Relaxation rate of a facilitated spin chain

In equilibrium the sites of an infinite chain independently hold 0 or 1, with probabilities 1/5 and 4/5. Site i is redrawn at rate 1 if at least one of the sets {i − 1, i + 2}, {i + 1, i + 2} and {i + 1, i + 3} holds only 1's, and is frozen otherwise. Bound the generator's gap Δ.

All bounds are rounded outwards (lower ones down, upper ones up). The percentage width comes from the printed bounds, as does the percentage after “at least”, which is rounded down.

Minus the generator is H = Σhᵢ, where hᵢ = g(1 − average over site i), and the rate g depends on the context, which is written with a dot for that site. A site with 111 on its right is always mobile, so that string can spread to free any site, and only constants are invariant.

On 2 free sites (in parentheses) between fixed ones, the nonzero blocks of H are
0(00,01,10,11)101 (and 2 more with this spectrum): [[4,−4,0,0], [−1,5,0,−4], [0,0,4,−4], [0,−1,−1,2]]/5, characteristic polynomial x(x − 1)(5x² − 10x + 4), eigenvalues 0, (5 − √5)/5, 1, (5 + √5)/5
0(01,10,11)010 (and 3 more with this spectrum): [[4,0,−4], [0,4,−4], [−1,−1,2]]/5, eigenvalues 0, 4/5, 6/5
0(01,11)100 (and 2 more with this spectrum): [[4,−4], [−1,1]]/5, eigenvalues 0, 1
1(00,01,10,11)101 (and 2 more with this spectrum): [[8,−4,−4,0], [−1,5,0,−4], [−1,0,5,−4], [0,−1,−1,2]]/5, eigenvalues 0, 1 (×2), 2

On 3 free sites, the slowest blocks of H are
0(000,001,010,011,100,101,110,111)101 (and 2 more with this spectrum): [[4,−4,0,0,0,0,0,0], [−1,5,0,−4,0,0,0,0], [0,0,8,−4,0,0,−4,0], [0,−1,−1,6,0,0,0,−4], [0,0,0,0,8,−4,−4,0], [0,0,0,0,−1,5,0,−4], [0,0,−1,0,−1,0,6,−4], [0,0,0,−1,0,−1,−1,3]]/5, characteristic polynomial x(x − 1)(625x⁶ − 5000x⁵ + 15975x⁴ − 25940x³ + 22400x² − 9640x + 1584), eigenvalues 0, 0.420, 0.852, 1, 1.14, …
0(001,010,011,101,110,111)010 (and 1 more with this spectrum): [[4,0,−4,0,0,0], [0,4,−4,0,0,0], [−1,−1,6,0,0,−4], [0,0,0,4,0,−4], [0,0,0,0,4,−4], [0,0,−1,−1,−1,3]]/5, characteristic polynomial x(5x − 4)²(5x − 6)(5x² − 11x + 4), eigenvalues 0, (11 − √41)/10, 4/5 (×2), 6/5, (11 + √41)/10
0(001,011,101,111)100: [[4,−4,0,0], [−1,5,0,−4], [0,0,4,−4], [0,−1,−1,2]]/5, characteristic polynomial x(x − 1)(5x² − 10x + 4), eigenvalues 0, (5 − √5)/5, 1, (5 + √5)/5

A short certificate, checked exactly, is M = 0.1{h₁,h₂} + 0.29{h₂,h₃} + 0.61{h₃,h₄} + 0.31{h₁,h₃} + 0.69{h₂,h₄} + {h₁,h₄} + ΣᵢΣ_P aᵢ(P) Pᵢ ≥ 0, where h = ΣP, with one projector P for each context:
context | a₁, a₂, a₃, a₄ | 1 − Σa
0·101 | 0.3, 0.05, 0.11, 0.38 | 0.16
0·110 | 0.07, 0.23, 0.3, 0.24 | 0.16
0·111 | 0.05, 0.15, 0.4, 0.24 | 0.16
1·010 | 0.01, 0.01, 0.35, 0.47 | 0.16
1·011 | 0.25, 0.45, −0.3, 0.44 | 0.16
1·101 | 0.2, 0.1, 0.25, 0.29 | 0.16
1·110 | 0.1, 0.3, 0.2, 0.24 | 0.16
1·111 | 0.05, 0.2, 0.4, 0.19 | 0.16
The anticommutators have total weight 1 at each distance up to 3, as in H², and farther terms commute and have products ≥ 0. So the translates of M add up to at most H² − 0.16H, and Δ ≥ 0.16.

Upper bounds. A test function Σₓe^(ikx)uₓ gives Δ ≤ f/S, its Dirichlet form over its variance, per site. Below, [w] is 1 where the string w occurs and 0 elsewhere. For u = [000000] at k = 0, f sums probability × rate × |change|² over one direction of each move that contributes: 00000(1→0)101 0.000032768 × 1/5 × 1; 00000(1→0)11 64/390625 × 1/5 × 1. S is the Fourier sum of the covariances at all distances, and both come from unrounded values. The best few distinct bounds from each length of string, with k the best multiple of π/2 or π/3 for each u:
u | mean | covariance at distance 0, 1, … | k | S | f | Δ ≤
[0] | 1/5 | 4/25 | 0 | 4/25 | 448/3125 | 112/125
[00] | 1/25 | 24/625, 4/625 | 0 | 32/625 | 704/15625 | 22/25
[10] | 4/25 | 84/625, −16/625 | π | 116/625 | 2816/15625 | 704/725
[000] | 1/125 | 124/15625, 24/15625, 4/15625 | 0 | 36/3125 | 384/78125 | 32/75
[101] | 16/125 | 0.112, −256/15625, 64/15625 | π | 2384/15625 | 10816/78125 | 676/745
[0000] | 1/625 | 0.00160, 0.000317, 24/390625, 4/390625 | 0 | 928/390625 | 384/390625 | 12/29
[00000] | 1/3125 | 0.000320, 0.0000639, 0.0000127, 2.46×10⁻⁶, … | 0 | 0.0004788 | 0.0001966 | 0.411
[000000] | 1/15625 | 0.0000640, 0.0000128, 2.56×10⁻⁶, 5.08×10⁻⁷, … | 0 | 23424/244140625 | 384/9765625 | 25/61
Optimizing u on 2, 3, 7, 9 sites (2, 4, 64, 256 parameters, 0.3 s) gives Δ ≤ 0.812, 0.403, 0.272, 0.256 at k = 0.

Lower bounds. Let εₘ be the least nonzero level of m consecutive terms with the worst fixed boundary. Terms more than 3 apart commute, so their products are ≥ 0, and ‖h‖ ≤ 1. Squaring the block and adding its translates, as Knabe did, then gives Δ ≥ (mεₘ − 3²)/(m − 3), which no length below makes positive. More flexibly, a semidefinite program makes Σᵢⱼhᵢhⱼ/(m − |i − j|) − γΣhᵢ/m + Y⊗1 − 1⊗Y ≥ 0 on the block, where Y acts on the excited states of m − 1 terms, within each class of strings that they connect. Over all translates Y cancels and only distant products are missing, so H² ≥ γH and Δ ≥ γ.
m | largest matrix | εₘ ≥ | that boundary | unknowns in Y | γ | seconds
4 | 16 | 0.3520 | 0…010 | 252 | 0.205 | 0.1
5 | 32 | 0.3116 | 0…010 | 1112 | 0.217 | 0.8
6 | 64 | 0.2887 | 0…010 | 4672 | 0.220 | 17
7 | 128 | 0.2744 | 0…010 | – | not run | 0.07
8 | 256 | 0.2645 | 0…010 | – | not run | 0.3

What mattered at m = 5. Each version of that inequality is limited by a worst block state (uncertified), whose products at distance 0, 1, … add up to about the best γ, in units of its energy. With Y = 0 it has 7, 5, 58, 8, 22% of its energy on successive terms (averaged over degenerate states), whereas Y forces equal shares.
version | % of its energy in the leading contexts | products by distance | γ
Y = 0 | 0·110: 58, 1·011: 16, 1·010: 12, 0·101: 8, the rest: 6 | 1.0000, −0.2518, −0.7117, 0.0135, 0.0095 | 0.0594
no products beyond distance 3 | 0·111: 69, 0·110: 17, 0·101: 11, 1·011: 2, the rest: 1 | 1.000, −0.674, −0.076, −0.042 | 0.208
full | 0·111: 70, 0·110: 17, 0·101: 11, 1·011: 1, the rest: 1 | 1.000, −0.702, −0.049, −0.036, 0.004 | 0.217

So 0.220 ≤ Δ ≤ 0.256, a width of 14% of the upper bound. The level ε₈ exceeds Δ by at least 3.3%.